Temple and Schur bounds for Fe₄ as a sulfide-bridged cubane

All 4 sites are Fe²⁺ (s = 2). H = Σ J Sᵢ·Sⱼ over 6 bonds (model values, cm⁻¹):
J = 200 on 1–3
J = 150 on 1–4, 2–3
J = 120 on 2–4
J = 100 on 1–2, 3–4
Bound E(S), the lowest energy of total spin S, and find the ground state's spin.

Bounds are rounded outwards (lower ones down, upper ones up), and the squared elements w and the terms of Schur's sum are rounded up. Errors and differences come from the printed numbers.

With S(…) summing spins, H is H₀ = 100 S₁·S₂ + 100 S₃·S₄ + 150 S(1,2)·S(3,4) plus V = 50 S₁·S₃ − 30 S₂·S₄. If S(1,2) and S(3,4) have spins a and b, H₀ has Kambe's levels ε = −25 a(a+1) − 25 b(b+1) + 75 S(S+1) − 1200. Piece by piece,
  50 S₁·S₃ ≥ −50×2×(2 + 1) = −300
  −30 S₂·S₄ ≥ −30×2×2 = −120
So V ≥ −300 − 120 = −420.

By Weyl, a sector's nth level is at least its nth ε − 420; ρ is this bound for n = 2. Its first Kambe state has ⟨H⟩ = η ≥ E, where each bond of V adds J × projection factors × the dot product of the groups it joins. V's squared elements w to other states follow from 6j symbols, and only nonzero ones are listed. Temple gives E ≥ η − Σw/(ρ − η) if η < ρ. The Schur complement gives E ≥ L if L < ρ and Σ w/(ε − 420 − L) ≤ η − L.

S = 0, 5 multiplets: (a, b) = (4, 4) at ε = −2200, (3, 3) at −1800, (2, 2) at −1500, (1, 1) at −1300, …
  η = −2200 + 50×(1/2)×(1/2)×(−20) − 30×(1/2)×(1/2)×(−20) = −2300, and ρ = −2220.
  To (3, 3) at −1800: w = (50 − 30)²×9/7 < 514.3
  Temple: E ≥ −2300 − 514.3/80 ≥ −2306.43.
  Schur: L = −2305.99 works, as 514.3/85.99 ≤ 5.981 ≤ 5.99.

S = 1, 12 multiplets: (a, b) = (4, 4) at ε = −2050, (3, 4) at −1850, (4, 3) at −1850, (3, 3) at −1650, …
  η = −2050 + 50×(1/2)×(1/2)×(−19) − 30×(1/2)×(1/2)×(−19) = −2145, and ρ = −2270.
  To (3, 4) at −1850: w = (50 + 30)²×5/16 = 2000
  To (4, 3) at −1850: w = (50 + 30)²×5/16 = 2000
  To (3, 3) at −1650: w = (50 − 30)²×135/112 < 482.2
  Temple fails, as η ≥ ρ.
  Schur: L = −2296.74 works, as 2000/26.74 + 2000/26.74 + 482.2/226.74 ≤ 74.795 + 74.795 + 2.127 = 151.717 ≤ 151.74.

S = 2, 16 multiplets: (a, b) = (4, 4) at ε = −1750, (3, 4) at −1550, (4, 3) at −1550, (2, 4) at −1400, …
  η = −1750 + 50×(1/2)×(1/2)×(−17) − 30×(1/2)×(1/2)×(−17) = −1835, and ρ = −1970.
  To (3, 4) at −1550: w = (50 + 30)²×99/112 < 5657.2
  To (4, 3) at −1550: w = (50 + 30)²×99/112 < 5657.2
  To (3, 3) at −1350: w = (50 − 30)²×825/784 < 420.92
  Temple fails, as η ≥ ρ.
  Schur: L = −2028.86 works, as 5657.2/58.86 + 5657.2/58.86 + 420.92/258.86 ≤ 96.1129 + 96.1129 + 1.6261 = 193.8519 ≤ 193.86.

Diagonalization certifies −2301.17142 ≤ E(0) ≤ −2301.17141. Errors from that upper end, relative to η − E ≈ −2300 + 2301.17141 = 1.17141, with Schur and Ritz keeping the lowest Kambe states exactly:
  Weyl: ≥ −2620 (27218%)
  Temple: ≥ −2306.43 (449%)
  1 state: ≥ −2305.99 (411%), ≤ −2300 (100%)
  2 states: ≥ −2301.1773 (0.50%), ≤ −2301.1657 (0.49%)
  3 states: ≥ −2301.17144 (<0.01%), ≤ −2301.17139 (<0.01%)
Second-order perturbation theory, −2300 − 514.3/400 ≈ −2301.29, is too low by 10% of η − E.

For other spins Weyl gives E(3) ≥ −1720 from (4, 4), E(4) ≥ −1120 from (4, 4), E(5) ≥ −370 from (4, 4), and no less for the rest. So S = 0 is lowest, by between −2296.74 + 2301.17141 = 4.43141 and −2145 + 2301.17142 = 156.17142 cm⁻¹.